Building the Kantorovich potential of four electrons on 9 sites of a triangular lattice

A finite lattice model has four electrons, at most one per site. Along two unit vectors at 60°, the sites are A (2,0), B (2,1), C (3,1), D (1,2), E (2,2), F (3,2), G (0,3), H (2,3), J (0,4):

   A
    B C
   D E F
  G   H
   J

The gate-screened pair energy 100(1/r − 1/√(r² + 36)) is rounded to w = 84, 42, 34, 23, 18, 14 at squared distances r² = 1, 3, 4, 7, 9, 12. The mean occupations are ρ = A 0.5, B 0.5, C 0.5, D 0.1, E 0.4, F 0.6, G 0.5, H 0.3, J 0.6. A plan is a mixture of configurations (lists of occupied sites) with these means, and V is the least mean repulsion of any plan. No quantum state with these occupations has less.

The pair energies are
   B  C  D  E  F  G  H  J
A 84 42 42 34 23 23 18 14
B    84 84 84 42 34 34 23
C       42 84 84 23 42 18
D          84 34 84 42 42
E             84 42 84 34
F                23 84 23
G                   34 84
H                      42

Given any potential u on the sites, call a configuration's repulsion minus its sum of u its net energy. If c is the lowest of the 126 net energies, averaging gives V ≥ c + Σ u_i ρ_i. Start from the Hartree potential Σ_{j≠i} w_ij ρ_j, rounded: u = A 120, B 192, C 186, D 218, E 226, F 162, G 140, H 177, J 114. The lowest is ACDH, with c = 228 − 120 − 186 − 218 − 177 = −473, so V ≥ −473 + 649.9 = 176.9.

If every lowest configuration has at most k electrons in a set S, but ρ(S) > k, raising u on S by δ gains δ(ρ(S) − k), until a fuller configuration ties. Each step scans many sets for an S with a large gain. It lists the configurations that are lowest, then one that ties with them soonest and its present net energy. A site written twice counts double, and is raised by 2δ.
1. S = ABCFGJ has ρ = 3.2 but gets 2 from ACDH. BCGH has 3 there, at 251 − 192 − 186 − 140 − 177 = −444, so δ = 29. Now u = (149, 221, 215, 218, 226, 191, 169, 177, 143), c = −531, V ≥ 211.7.
2. S = ABCEFGJ has ρ = 3.6 but gets at most 3 from ACDH, BCGH. ACEG has 4 there, at 248 − 149 − 215 − 226 − 169 = −511, so δ = 20. Now u = (169, 241, 235, 218, 246, 211, 189, 177, 163), c = −591, V ≥ 223.7.
3. S = FJ has ρ = 1.2 but gets none from ACEG, BCGH. BDFJ has 2 there, at 248 − 241 − 218 − 211 − 163 = −585, so δ = 6/2 = 3. Now u = (169, 241, 235, 218, 246, 214, 189, 177, 166), c = −591, V ≥ 227.3.
4. S = GJ has ρ = 1.1 but gets 1 from ACEG, BCGH, BDFJ. BFGJ has 2 there, at 229 − 241 − 214 − 189 − 166 = −581, so δ = 10. Now u = (169, 241, 235, 218, 246, 214, 199, 177, 176), c = −601, V ≥ 228.3.
5. S = AFH has ρ = 1.4 but gets 1 from ACEG, BCGH, BDFJ, BFGJ. ACFG has 2 there, at 218 − 169 − 235 − 214 − 199 = −599, so δ = 2. Now u = (171, 241, 235, 218, 246, 216, 199, 179, 176), c = −603, V ≥ 229.1.
6. S = CEFHJ has ρ = 2.4 but gets 2 from ACEG, ACFG, ADFJ, AEFG, BCGH, BDFJ, BFGJ. ACEJ has 3 there, at 226 − 171 − 235 − 246 − 176 = −602, so δ = 1. Now u = (171, 241, 236, 218, 247, 217, 199, 180, 177), c = −605, V ≥ 229.5.
7. S = ABCEFFHHJ has ρ = 4.3 but gets at most 4 from ACEG, ACEJ, ACFG, ADFJ, AEFG, BCGH, BDFJ, BFGJ, CDFJ. AEFJ has 5 there, at 212 − 171 − 247 − 217 − 177 = −600, so δ = 5. Now u = (176, 246, 241, 218, 252, 227, 199, 190, 182), c = −625, V ≥ 231.

The lowest configurations can now be mixed into ρ, and such a plan attains the bound:
probability | configuration | repulsion | sum of u
0.3 | AEFJ | 34 + 23 + 14 + 84 + 34 + 23 = 212 | 837
0.3 | BCGH | 84 + 34 + 34 + 23 + 42 + 34 = 251 | 876
0.1 | ACEJ | 42 + 34 + 14 + 84 + 18 + 34 = 226 | 851
0.1 | ACFG | 42 + 23 + 23 + 84 + 23 + 23 = 218 | 843
0.1 | BDFJ | 84 + 42 + 23 + 34 + 42 + 23 = 248 | 873
0.1 | BFGJ | 42 + 34 + 23 + 23 + 23 + 84 = 229 | 854
Hence V = 0.3·212 + 0.3·251 + 0.1·226 + 0.1·218 + 0.1·248 + 0.1·229 = 231, which is 93.94 below the mean field, Σ_{i<j} w_ij ρ_i ρ_j = 324.94. Relative to that 93.94, the gap was 58% initially, 7.8% after step 2, 2.9% after step 4 and 1.6% after step 6.

A state with this density exceeds V by its mean net energy above c. The next configurations are ACGH (1 above), BCFG (2 above), ABFJ (3 above), ACFJ (3 above), BCFJ (3 above) and ACEG (5 above). So any state with this density, quantum or classical, whose repulsion is at most 231.1 has at least 90% of its probability on the nine lowest ones.